Bounds from concavity in the t–J model on the two-leg ladder at n = 7/8

Spin-½ electrons move on an infinite one-dimensional lattice with sites A and B in each cell, and the operators c are projected so that no site is doubly occupied. Each cell's bonds, with the far end's cell offset in brackets, are of two types:
  α (legs): A–A(1), B–B(1)
  β (rungs): A–B
Each site has three bonds.

  H = Σ_bonds [−t T_ij + J(S_i·S_j − (1/4) n_i n_j)],

with T_ij = Σ_σ (c†_iσ c_jσ + h.c.), n_i = n_i↑ + n_i↓ and S_i the spin at i. Here t = 1 and J = 0.4. There are n = 7/8 electrons per site, or 7/4 per cell, and e is the ground-state energy per site. What do energy bounds at other values of J prove about w = ⟨∂H/∂J⟩ per site, in any ground state at J = 0.4?

Bounds on e and w are rounded outwards (lower ones down, upper ones up), and a tiny safety margin can shift even round values. Gaps come from the printed numbers.

Here w = ⟨S_i·S_j on α bonds⟩ − 0.25⟨n_i n_j on α bonds⟩ + 0.5⟨S_i·S_j on β bonds⟩ − 0.125⟨n_i n_j on β bonds⟩, averaged over equivalent terms. The ground state at J = 0.4 is a trial state at any other J, so e(J) ≤ e(0.4) + (J − 0.4)w. A lower bound at a larger J therefore limits w from below, and one at a smaller J from above.

Lower bounds come from Anderson's argument. In a symmetry-averaged state equivalent terms have equal means, so one cell of H − μ Σ n_i has the same mean as any cluster operator h with the same total coefficient for each type of term. That mean is at least the lowest level of h over all particle numbers. All sites are equivalent. The coefficients are optimized on the sites A0 B0 A1 B1 A2, and then on A0 B0 A1 B1 A2 B2 A3 B3 A4 B4, there with T_ij and S_i·S_j allowed on further pairs, in 4 s a point. Sites are named by position, so B1 is site B of cell 1. Upper bounds are from matrix-product states of bond dimension up to 56. The gap between the two is given relative to the energy that the upper bound gains over uncorrelated sites, filled at random.

At J = 0.4, with sites numbered from 1 as listed, the coefficients on five sites, at μ = 1.71, round to
  h = −0.73 T_13 − 0.75 T_24 − 0.52 T_35 − 0.36 T_12 − 0.64 T_34 + 0.38 S_1·S_3 + 0.12 S_2·S_4 + 0.3 S_3·S_5 + 0.18 S_1·S_2 + 0.22 S_3·S_4 − 0.29 n_1 n_3 − 0.05 n_2 n_4 + 0.14 n_3 n_5 + 0.07 n_1 n_2 − 0.17 n_3 n_4 − 0.49 n_1 − 0.83 n_2 − 0.89 n_3 − 0.73 n_4 − 0.48 n_5.
With 0, 1, 2, … electrons the lowest levels are about 0.00, −2.07, −3.55, −4.10, −4.242, −4.238. The proved minimum gives e ≥ [−4.2419 + 1.71 × 1.75]/2 = −0.6247. A separate certificate, not shown, has less rounded coefficients, and its own minimum over all particle numbers gives −0.6228.

At J = 0.8, the coefficients on five sites, at μ = 0.85, round to
  h = −0.78 T_13 − 0.6 T_24 − 0.62 T_35 − 0.36 T_12 − 0.64 T_34 + 0.8 S_1·S_3 + 0.13 S_2·S_4 + 0.67 S_3·S_5 + 0.22 S_1·S_2 + 0.58 S_3·S_4 − 0.2 n_1 n_3 − 0.13 n_2 n_4 − 0.07 n_3 n_5 − 0.05 n_1 n_2 − 0.15 n_3 n_4 − 0.32 n_1 − 0.35 n_2 − 0.38 n_3 − 0.38 n_4 − 0.27 n_5.
The levels are about 0.00, −1.68, −2.88, −3.277, −3.318, −3.315. The proved minimum gives e ≥ [−3.3178 + 0.85 × 1.75]/2 ≥ −0.9152. A separate certificate with less rounded coefficients gives −0.9137.

The table's other lower bounds, including all those on 10 sites, come from separate certificates that are not shown. Unless stated otherwise, what follows uses the better lower bound in each row.
J | lower bound, 5 sites | lower bound, 10 sites | upper bound | uncorrelated sites | gap
0 | −0.3751 | −0.3610 | – | – | –
0.1 | −0.4222 | −0.3848 | – | – | –
0.2 | −0.4848 | −0.4448 | −0.4289 | −0.0574 | 4.3%
0.3 | −0.5526 | −0.5089 | – | – | –
0.4 | −0.6228 | −0.5763 | −0.5613 | −0.1148 | 3.4%
0.6 | −0.7668 | −0.7164 | – | – | –
0.8 | −0.9137 | −0.8598 | −0.8435 | −0.2297 | 2.7%
1.2 | −1.2171 | −1.1523 | – | – | –
1.6 | −1.5298 | −1.4499 | – | – | –

The chords from J = 0.4 are:
  to 0: w ≤ (−0.5613 + 0.3610)/0.4 ≤ −0.500
  to 0.1: w ≤ (−0.5613 + 0.3848)/0.3 ≤ −0.588
  to 0.2: w ≤ (−0.5613 + 0.4448)/0.2 ≤ −0.582
  to 0.3: w ≤ (−0.5613 + 0.5089)/0.1 ≤ −0.524
  to 0.6: w ≥ (−0.7164 + 0.5613)/0.2 ≥ −0.776
  to 0.8: w ≥ (−0.8598 + 0.5613)/0.4 ≥ −0.747
  to 1.2: w ≥ (−1.1523 + 0.5613)/0.8 ≥ −0.739
  to 1.6: w ≥ (−1.4499 + 0.5613)/1.2 ≥ −0.741
So −0.739 ≤ w ≤ −0.588, from J = 1.2 and 0.1. The trial state has −0.685 (uncertified). With five sites the range is −0.808 to −0.465. The short chord to 0.6 is not the best, and over so small a step the gap 0.015 amounts to 0.075 in w.

At J = 0.2 the best chords go to 0.8 and 0.1: w ≥ (−0.8598 + 0.4289)/0.6 ≥ −0.719 and w ≤ (−0.4289 + 0.3848)/0.1 ≤ −0.441, against −0.629 in the trial state.
At J = 0.8 the best chords go to 1.6 and 0.3: w ≥ (−1.4499 + 0.8435)/0.8 ≥ −0.758 and w ≤ (−0.8435 + 0.5089)/0.5 ≤ −0.669, against −0.719 in the trial state.
These two ranges overlap, so they do not prove that w changes at all. Concavity also fills in the table: e(0.5) is at least the average of −0.5763 and −0.7164, so at least −0.6464, and at most −0.5613 + 0.1 × (−0.588) ≤ −0.6201.